The Hartree–Fock weight in the pentadienyl cation, from energy moments

The pentadienyl cation, C₅H₇⁺, is the planar all-trans zigzag CH₂–CH–CH–CH–CH₂, numbered 1 to 5 in that order. Its chain bonds lie in the yz plane at ±30° to +y, with the even atoms towards +z, and all its angles are 120°. Its bonds, and their symmetric copies, are C1–C2 = 1.37, C2–C3 = 1.42 and C–H = 1.09 Å. Ĥ is the Coulomb Hamiltonian of 4 π electrons (32 more are frozen) in 5 orbitals: π₁² π₂² of Hartree–Fock (RHF) in cc-pVDZ, and the 3 virtual π combinations closest to the STO-3G space. Its rounded integrals define a finite-basis problem, not the continuum one. Energies are in mEh, with totals counted from E(RHF) = −193.129 Eh. The Fock levels are π₁ −658 (28% on C3), π₂ −553 (28% each on C2 and C4), π₃ −128 (42% on C3), π₄ 69 (28% each on C1 and C5) and π₅ 182 (30% on C3). Percentages are uncertified weights of orbitals on atoms and, below, of vectors in excitations i → a of the RHF determinant (only the largest are listed).

ψ is the lowest of 28 ¹A₁ states (in C₂v), with energy E₀. Bound w = |⟨Φ|ψ⟩|², for the RHF determinant Φ, from its Lanczos coefficients a_k (diagonal) and b_k, which encode its energy moments, and a sharp floor under the second level. Bounds are rounded outwards. Widths are taken from the printed bounds; other table entries, intermediate steps and diagnostics use unrounded values.

As exceptions, (V/D)², the share of the variance and the share of the slack come from the printed numbers.

The second ¹A₁ level (49% π₁ → π₃), rounded down, is β = 220. A verified Cholesky factorization of Ĥ − β plus a rank-one term proves that only ψ lies below it (this step needs the whole matrix, and is not timed below). So w is Φ's whole weight below 220. These are the heaviest excitations in ψ, each with the norm V and mean energy D of its part of ĤΦ, and the first-order weight (V/D)² (all uncertified):
excitation | coupling V | energy D | (V/D)² | weight in ψ
π₂² → π₃² | 63 | 510 | 0.015 | 0.012
π₁ π₂ → π₃ π₄ | 70 | 876 | 0.0064 | 0.011
π₁ π₂ → π₄ π₅ | 89 | 1163 | 0.0059 | 0.0097
π₂² → π₄² | 73 | 793 | 0.0085 | 0.0072
π₁² → π₃² | 68 | 657 | 0.011 | 0.0071

Their V² make up 75% of the variance, b₁² = 188.94². With a₁ = 0, Cantelli's inequality gives w ≥ 220²/(220² + 188.94²) ≈ 0.575. Next, a₂ = 827.19, so the Ritz values are 413.595 ∓ √(413.595² + 188.94²) = −41.11 and 868.30. As E₀ is below the first, averaging (Ĥ − 868.30)² in Φ gives w ≤ (188.94² + 868.30²)/909.41² ≈ 0.955 (Gauss). For the other side, the pivots of the Lanczos matrix minus β start from d₁ = −220, with d₂ = 827.19 − 220 + 188.94²/220 = 769.5. Closing the chain with a* = β + b₂²/d₂ = 220 + 276.49²/769.5 = 319.3 makes β an eigenvalue, with the levels −52.9, 220 and 979.4 (Gauss–Radau) and the lowest eigenvector (1, −0.2800, 0.2080). No spectrum with these moments has less weight below β (Chebyshev–Markov–Stieltjes), so w ≥ 1/(1 + 0.2800² + 0.2080²) ≈ 0.891.

Repeating this for 7 steps (0.2 ms to find a_k and b_k), the lowest levels also enclose E₀ (Lehmann, Ritz). The last column uses the uncertified w = 0.93939:
k | a_k | b_k | d_k | a* | E₀ ≥ | E₀ ≤ | w ≥ | w ≤ | width/(1 − w)
1 | 0 | 189 | −220 | 58 | −162.3 | 0 | 0.575 | 1 | 7.0
2 | 827 | 276 | 769 | 319 | −53.0 | −41.1 | 0.891 | 0.955 | 1.1
3 | 1238 | 552 | 918 | 552 | −46.1 | −43.9 | 0.931 | 0.947 | 0.26
4 | 994 | 402 | 442 | 586 | −45.36 | −44.91 | 0.9371 | 0.9415 | 0.073
5 | 1112 | 425 | 526 | 564 | −45.203 | −45.112 | 0.9387 | 0.9399 | 0.020
6 | 1294 | 489 | 731 | 547 | −45.163 | −45.145 | 0.93927 | 0.93954 | 0.0045
7 | 1069 | 519 | 522 | 736 | −45.1573 | −45.1525 | 0.939360 | 0.939438 | 0.0013

At k = 3, 52% of the slack is in the lower bound, whose spectrum puts 0.024 at 220. The true second level has 0.0011, and the heaviest excited levels have 0.011 at 737 (46% π₁ π₂ → π₃ π₄), 0.015 at 779 (31% π₂² → π₃ π₅) and 0.0086 at 898 (23% π₁ π₂ → π₄ π₅), uncertified. Lowering β to 87 or 8 would leave w ≥ 0.900 or 0.744. Knowing E₀ = −45.16 would give Eckart's w ≥ 220/265.16 ≈ 0.829, and Gordon's w ≤ 1/(1 + (45.16/188.94)²) ≈ 0.946, and then [0.9320, 0.9416] at k = 2, [0.9379, 0.9398] at k = 3 and [0.93906, 0.93946] at k = 4.

Varying C2–C3, with new orbitals each time:
C2–C3 | b₁ | a₂ | b₂ | β | w ≥ (Cantelli) | w at k = 2 | w later | heaviest excitation
1.20 Å | 191 | 928 | 346 | 230 | 0.592 | [0.888, 0.963] | [0.9389, 0.9413] at k = 5 | 2.5% π₂² → π₃²
1.42 Å | 189 | 827 | 276 | 220 | 0.575 | [0.891, 0.955] | [0.9371, 0.9415] at k = 4 | 1.2% π₂² → π₃²
1.60 Å | 188 | 777 | 247 | 214 | 0.563 | [0.890, 0.950] | [0.9359, 0.9387] at k = 4 | 1.5% π₁ π₂ → π₄ π₅
1.70 Å | 188 | 754 | 236 | 207 | 0.547 | [0.888, 0.948] | [0.9346, 0.9372] at k = 4 | 1.9% π₁ π₂ → π₄ π₅